Cutting a C₂₂H₁₆ anion with four hexagons into fragments: lower bounds in the Hubbard model

The neutral parent is C₂₂H₁₆, with the SMILES C=Cc1ccc2cc3ccc4cc(C=C)ccc4c3cc2c1. Its 22 carbons, numbered in that order, have one π orbital each, and the 25 bonds are 1–2–…–15, 16–17–…–22, 3–22, 6–21, 8–19, 11–18 and 13–16. The Hamiltonian is H = −t Σ hᵢⱼ + U Σ nᵢ↑nᵢ↓, where hᵢⱼ = Σσ (c†ᵢσ cⱼσ + h.c.) hops along a bond. Here t = 1 and U = 4, so energies are in units of t.

We bound E₀, the lowest energy of this finite lattice model with 23 π electrons, using interacting pieces of at most six atoms.

Bounds are rounded outwards (lower ones down, upper ones up). Gaps and percentages come from the printed numbers.

From above, the best determinant found gives −8.336 and a matrix-product state of bond dimension 300 gives E₀ ≤ −11.304, with a hopping energy of −24.2. For a lower bound, put xᵢ = nᵢ − 1 and qᵢ = xᵢ²/2. Since Σxᵢ = 1, the on-site terms equal 4Σqᵢ + 2, and any multiple μ(Σxᵢ − 1) can be subtracted. If H is cut into pieces, E₀ is at least the sum of their lowest eigenvalues, each taken over all electron numbers N and spins S (Anderson's bound).

Start with the bonds. Each term is shared equally among those of the 25 pieces that contain it. Here μ = 1.8, which leaves a constant of 3.8. Like pieces share a row.

piece | how many | N, S | energy ≥
−h₁₂ + 4q₁ + 2q₂ − 1.8x₁ − 0.9x₂ | 2 | 2, 0 | −1.042
−h₂₃ + 2q₂ + (4/3)q₃ − 0.9x₂ − 0.6x₃ | 16 | 2, 0 | −1.343
−h₄₅ + 2(q₄ + q₅) − 0.9(x₄ + x₅) | 3 | 2, 0 | −1.237
−h₆,₂₁ + (4/3)(q₆ + q₂₁) − 0.6(x₆ + x₂₁) | 4 | 2, 0 | −1.442

So E₀ ≥ 3.8 − 2×1.042 − 16×1.343 − 3×1.237 − 4×1.442 = −29.251. The pieces' ground states disagree: ⟨q₂⟩ is 0.111 in {1, 2} but 0.156 in {2, 3} (the trial state has 0.104). Moving a little of a term to the piece where it contributes the higher energy raises the sum.

The next table tunes the shares, then adds a free-electron piece that spans the whole graph (its minimum is −Σ|one-electron levels|), and then lets overlapping pieces trade terms Sᵢ·Sⱼ, xᵢxⱼ and longer hops that cancel in the sum. Each entry has its own tuned μ. A piece that lies inside a larger one is dropped. A linking piece is a bond that those rings miss, with its neighbours if that makes at most six.

pieces | how many | atoms in each | equal | tuned | free piece | trades | gap/hopping energy | seconds
bonds | 25 | 2 | −29.05 | −28.80 | −20.78 | −20.78 | 39% | 1.7
stars (an atom and its neighbours) | 20 | 3–4 | −16.52 | −14.60 | −14.60 | −14.48 | 13% | 3.4
connected triples | 36 | 3 | −18.97 | −17.34 | −16.75 | −16.45 | 21% | 8.0
hexagons with linking pieces | 6 | 5–6 | −15.09 | −14.65 | −14.49 | −14.19 | 12% | 12
connected sets of four | 59 | 4 | −18.33 | −14.36 | −14.36 | −13.87 | 11% | 82
bonds with all their neighbours | 23 | 4–6 | −16.21 | −13.72 | −13.72 | −13.16 | 7.7% | 57

For the bonds with all their neighbours, the three steps remove 51%, 0% and 11% of the equal shares' gap. The connected sets of four end above the hexagons with linking pieces, although the latter have up to six atoms.

Here is a whole certificate on the hexagons with linking pieces, with the shares from the column “free piece” rounded. Here μ = 1.1, which leaves a constant of 3.1. A piece's slack is its mean in the trial state less its bound.

piece | copies | N, S | energy ≥ | slack
−(h₁₂ + h₂₃) − 0.4(h₃₄ + h₃,₂₂) + 4(q₁ + q₂) + 2.5q₃ + 0.6q₄ + 0.5q₂₂ − 1.1(x₁ + x₂) − 0.5x₃ − 0.2x₄ − 0.1x₂₂ | 1 | 6, 0 | −1.847 | 0.188
−0.6(h₃₄ + h₃,₂₂ + h₆,₂₁) − h₄₅ − 0.9h₅₆ − 0.8h₂₁,₂₂ + 1.5q₃ + 3.4q₄ + 4q₅ + 2.2q₆ + 2.4q₂₁ + 3.5q₂₂ − 0.6(x₃ + x₆ + x₂₁) − 0.9x₄ − 1.1x₅ − x₂₂ | 1 | 6, 0 | −2.923 | 0.451
−0.9(h₆₇ + h₇₈) − 0.3(h₆,₂₁ + h₈,₁₉) − 0.7h₁₉,₂₀ − 0.8h₂₀,₂₁ + 1.8(q₆ + q₁₉) + 4(q₇ + q₂₀) + 1.9q₈ + 1.6q₂₁ − 0.5(x₆ + x₂₁) − 1.1(x₇ + x₂₀) − 0.4(x₈ + x₁₉) | 1 | 6, 0 | −2.618 | 0.694
−0.9h₈₉ − 0.5(h₈,₁₉ + h₁₈,₁₉) − h₉,₁₀ − 0.8h₁₀,₁₁ − 0.4h₁₁,₁₈ + 2.1q₈ + 4(q₉ + q₁₀) + 1.8q₁₁ + 1.7q₁₈ + 2.2q₁₉ − 0.7(x₈ + x₁₁ + x₁₉) − 1.1(x₉ + x₁₀) − 0.6x₁₈ | 1 | 6, 0 | −2.636 | 0.603
−0.8(h₁₁,₁₂ + h₁₇,₁₈) − 0.4h₁₁,₁₈ − 0.6(h₁₂,₁₃ + h₁₃,₁₆) − h₁₆,₁₇ + 2.2q₁₁ + 3.5q₁₂ + 1.4q₁₃ + 3.3q₁₆ + 4q₁₇ + 2.3q₁₈ − 0.4x₁₁ − x₁₂ − 0.6x₁₃ − 0.9x₁₆ − 1.1x₁₇ − 0.5x₁₈ | 1 | 6, 0 | −2.688 | 0.455
−0.4(h₁₂,₁₃ + h₁₃,₁₆) − (h₁₃,₁₄ + h₁₄,₁₅) + 0.5q₁₂ + 2.6q₁₃ + 4(q₁₄ + q₁₅) + 0.7q₁₆ − 0.1x₁₂ − 0.5x₁₃ − 1.1(x₁₄ + x₁₅) − 0.2x₁₆ | 1 | 6, 0 | −1.807 | 0.177
−0.1(h₅₆ + h₆₇ + h₆,₂₁ + h₇₈ + h₈₉) − 0.2(h₈,₁₉ + h₁₀,₁₁ + h₁₁,₁₂ + h₁₁,₁₈ + h₁₇,₁₈ + h₂₀,₂₁ + h₂₁,₂₂) − 0.5h₁₈,₁₉ − 0.3h₁₉,₂₀ | 1 | free | −3.185 | 0.732

So E₀ ≥ 3.1 − 1.847 − 2.923 − 2.618 − 2.636 − 2.688 − 1.807 − 3.185 = −14.604. The slacks add up to 3.300, which is this certificate's gap, and 22% of that lies in the free piece. The best entry in the table of all the cuts gives −13.16 ≤ E₀ ≤ −11.304.